Charge transfer with three strictly correlated electrons on 6 sites of a triangular lattice

A finite lattice model has three electrons, at most one per site. Along two unit vectors at 60°, the sites are A (3,0), B (1,1), C (2,1), D (0,2), E (1,2), F (0,3):

      A
   B C
  D E
   F

The Coulomb pair energy 60/r is rounded to w = 60, 35, 30, 23, 20 at squared distances r² = 1, 3, 4, 7, 9. For 0 ≤ x ≤ 0.65 the mean occupations are ρ = A 1 − x, B 0.65 − x, C 0.7, D 0.3, E 0.25 + x, F 0.1 + x. A plan is a mixture of configurations (lists of occupied sites) with these means, and V(x) is the least mean repulsion of any plan.

The pair energies are
   B  C  D  E  F
A 35 60 23 30 20
B    60 60 60 35
C       35 60 30
D          60 60
E             60

Lower bounds. For a potential u on the sites, let c be the least of repulsion minus summed u over the 20 configurations. Averaging over a plan gives V(x) ≥ c + Σ u_i ρ_i(x), a line of slope u_E + u_F − u_A − u_B. Each u below is optimal at the stated x, and a configuration that attains c is in brackets.
1. At x = 0, u = (30, 45, 65, 8, 35, 0) has c = 155 − 140 = 15 (ABC) and Σuρ = 115.9 − 40x, so V ≥ 130.9 − 40x.
2. At x = 0.65, u = (0, 15, 40, 15, 40, 12) has c = 110 − 52 = 58 (ACF) and Σuρ = 53.45 + 37x, so V ≥ 111.45 + 37x.
3. Lines 1 and 2 cross at x ≈ 0.25, where u = (5, 20, 45, 8, 40, 0) has c = 125 − 65 = 60 (ABE) and Σuρ = 61.9 + 15x, so V ≥ 121.9 + 15x.
4. Lines 1 and 3 cross at x ≈ 0.16, where u = (30, 45, 70, 8, 40, 0) has c = 155 − 145 = 10 (ABC) and Σuρ = 120.65 − 35x, so V ≥ 130.65 − 35x.
5. Lines 2 and 3 cross at x ≈ 0.48, where u = (0, 15, 40, 3, 40, 0) has c = 125 − 55 = 70 (ABE) and Σuρ = 48.65 + 25x, so V ≥ 118.65 + 25x.

Upper bounds. At both ends, and wherever the highest line changes, a plan attains it:
x = 0: 0.35 ABC + 0.3 ACD + 0.25 ABE + 0.05 ABF + 0.05 ACF costs 0.35·155 + 0.3·118 + 0.25·125 + 0.05·90 + 0.05·110 = 130.9.
Lines 1 and 4, x = 0.25/5 = 0.05: 0.3 ABE + 0.3 ACD + 0.25 ABC + 0.1 ACF + 0.05 BCF costs 0.3·125 + 0.3·118 + 0.25·155 + 0.1·110 + 0.05·125 = 128.9.
Lines 4 and 3, x = 8.75/50 = 0.175: 0.3 ABE + 0.3 ACD + 0.175 BCF + 0.125 ACE + 0.1 ACF costs 0.3·125 + 0.3·118 + 0.175·125 + 0.125·150 + 0.1·110 = 124.525.
Lines 3 and 5, x = 3.25/10 = 0.325: 0.325 BCF + 0.3 ADE + 0.275 ACE + 0.1 ACF costs 0.325·125 + 0.3·113 + 0.275·150 + 0.1·110 = 126.775.
Lines 5 and 2, x = 7.2/12 = 0.6: 0.55 CEF + 0.3 ADE + 0.1 ACF + 0.05 BCF costs 0.55·150 + 0.3·113 + 0.1·110 + 0.05·125 = 133.65.
x = 0.65: 0.6 CEF + 0.25 ADE + 0.05 ACF + 0.05 AEF + 0.05 CDF costs 0.6·150 + 0.25·113 + 0.05·110 + 0.05·110 + 0.05·125 = 135.5.
Mixing neighbouring plans attains it in between, so V is exact throughout. Its greatest sag below its end-to-end chord is 7.61, and relative to that the largest gap was 64% with 2 lines and 20% with 3 or 4.

At a kink two potentials are optimal, so their difference stops a combination of counts n from fluctuating:
x | slope | in every optimal plan
0.05 | −40 → −35 | n(CE) = 1
0.175 | −35 → 15 | n(DEF) = 1
0.325 | 15 → 25 | n(EF) = 1
0.6 | 25 → 37 | n(DF) = 1
For any bias b between −35 and 15, V(x) − bx is least at x = 0.175.